Ground-state bootstrap of two planar rotors with chiral coupling

The angles φⱼ have period 2π, and nⱼ = −i ∂/∂φⱼ has no cut-off. H = n₁² + 2n₂² + V, with
  V = cos φ₁ + 3 sin(φ₁ − φ₂).
Bound the ground energy E₀ on both sides.

Bounds, including derived ones, are rounded outwards (lower ones down, upper ones up). Gaps and growth factors come from the printed numbers, and keep two significant digits.

The ground state is invariant under (φ₁, φ₂) → (−φ₁, −φ₂ + π). For an angle θ, write i[H, θ] = 2κm with [θ, m] = i, and V′ = i[m, V]. The stationarity of m sin tθ is the recursion 2κt⟨m cos tθ m⟩ = ⟨V′ sin tθ⟩ − ½κt³⟨cos tθ⟩. For instance, at t = 1:
  θ = φ₁: κ = 1, m = n₁, V′ = −sin φ₁ + 3 cos(φ₁ − φ₂)
    ⟨m cos θ m⟩ = −0.25 − 0.25⟨cos φ₁⟩ + 0.75⟨sin φ₂⟩ + 0.25⟨cos 2φ₁⟩ + 0.75⟨sin(2φ₁ − φ₂)⟩
  θ = φ₁ − φ₂: κ = 3, m = (n₁ − 2n₂)/3, V′ = (−sin φ₁ + 9 cos(φ₁ − φ₂))/3
    ⟨m cos θ m⟩ = (−⟨cos φ₂⟩ − 9⟨cos(φ₁ − φ₂)⟩ + ⟨cos(2φ₁ − φ₂)⟩ + 9⟨sin(2φ₁ − 2φ₂)⟩)/36

For a real periodic F, H is the local energy ε = (H exp F)/exp F plus a positive form in the operators ∂ⱼ − ∂ⱼF. Take
  F = −0.4 cos φ₁ − 0.5 sin(φ₁ − φ₂)
  ∂₁F = 0.4 sin φ₁ − 0.5 cos(φ₁ − φ₂)
  ∂₂F = 0.5 cos(φ₁ − φ₂)
  ε = −0.455 + 0.6 cos φ₁ + 0.2 sin φ₂ + 0.08 cos 2φ₁ + 1.5 sin(φ₁ − φ₂) + 0.2 sin(2φ₁ − φ₂) − 0.375 cos(2φ₁ − 2φ₂)
A sum of squares proves ε ≥ −2.16, so E₀ ≥ −2.16. With more harmonics,
  F = −0.68 cos φ₁ − 0.13 sin φ₂ − 0.04 cos 2φ₁ − 0.64 sin(φ₁ − φ₂) − 0.02 sin(2φ₁ − φ₂) + 0.03 cos(2φ₁ − 2φ₂)
  ε = −0.8723 + 0.3808 cos φ₁ + 0.1832 sin φ₂ + 0.0764 cos 2φ₁ + 0.0512 sin(φ₁ + φ₂) + 0.9376 sin(φ₁ − φ₂) − 0.0121 cos 2φ₂ + 0.0544 cos 3φ₁ + 0.3308 sin(2φ₁ − φ₂) + 0.2072 cos(φ₁ − 2φ₂) + 0.0032 cos 4φ₁ + 0.0784 sin(3φ₁ − φ₂) − 0.2492 cos(2φ₁ − 2φ₂) + 0.0032 sin(4φ₁ − φ₂) − 0.092 cos(3φ₁ − 2φ₂) + 0.0156 sin(2φ₁ − 3φ₂) − 0.006 cos(4φ₁ − 2φ₂) − 0.1152 sin(3φ₁ − 3φ₂) − 0.0048 sin(4φ₁ − 3φ₂) + 0.0054 cos(4φ₁ − 4φ₂)
Now ε ≥ −1.79, so E₀ ≥ −1.79.

At level L, an operator O combines products of up to L of V's exponentials, and of up to L − 1 with one nⱼ. Every state has ⟨O†O⟩ ≥ 0, and the ground state is stationary and has ⟨O†[H, O]⟩ ≥ 0 too. The least and greatest ⟨H⟩ that they allow bound E₀, by exactly checked semidefinite duals. The gap is from the lower bound to the best trial energy, relative to the energy gained from V, −E₀ ≈ 1.57.

L | operators | lower, from ⟨O†O⟩ alone | lower | upper | gap | seconds
1 | 7 | −1.93 | −1.82 | none | 0.16 | 0.07
2 | 23 | −1.610 | −1.5752 | −0.83 | 0.0056 | 0.2
3 | 51 | −1.5749 | −1.566473 | −1.35 | 4.8×10⁻⁵ | 1
4 | 91 | −1.5683 | −1.56639850 | −1.43 | 1.9×10⁻⁷ | 9

Trial states give E₀ ≤ −1.25 (a product state) and E₀ ≤ −1.56639820 (all |nⱼ| ≤ 15). The bootstrap's upper bound can't pass about −1.502, the ground energy with n shifted by (0, 0.5), whose commutators are the same. With constraints left out at level 3:

restriction | lower | distance from the best trial energy grows by
no exponential multiplies an nⱼ | −1.593 | ×360
only multiples of one term's angle | −1.5710 | ×62
⟨O†[H, O]⟩ ≥ 0 only at level 2, stationarity kept | −1.5686 | ×29
no product of three exponentials | −1.56688 | ×6.4
no new operator uses φ₁ − φ₂ | −1.5731 | ×90

The constraints bound other means too. The last two columns are uncertified.

mean of | certified at level 3, with ⟨H⟩ ≤ the trial energy | an optimum of ⟨O†O⟩ ≥ 0 at level 1 | product state
sin(φ₁ − φ₂) | [−0.6269, −0.6241] | −0.66 | −0.52
cos φ₁ | [−0.6607, −0.6560] | −0.69 | −0.79
n₁² | [0.4354, 0.4401] | 0.33 | 0.54
n₁n₂ | [−0.2007, −0.1984] | −0.14 | 0 within 10⁻⁴
n₂² | [0.2636, 0.2671] | 0.21 | 0.28

O = −sin φ₁ − 0.3 cos(φ₁ − φ₂) has zero mean, ⟨O[H, O]⟩ ≤ 0.515 and ⟨O²⟩ ≥ 0.376, so E₁ − E₀ ≤ 1.370 (diagonalization gives 1.043). Second-order perturbation theory gives −2.000, which is provably too low. The harmonic approximation min V + ½Σω, with min V ≈ −4 and ω ≈ 1.13, 4.33, gives −1.27, which is provably too high.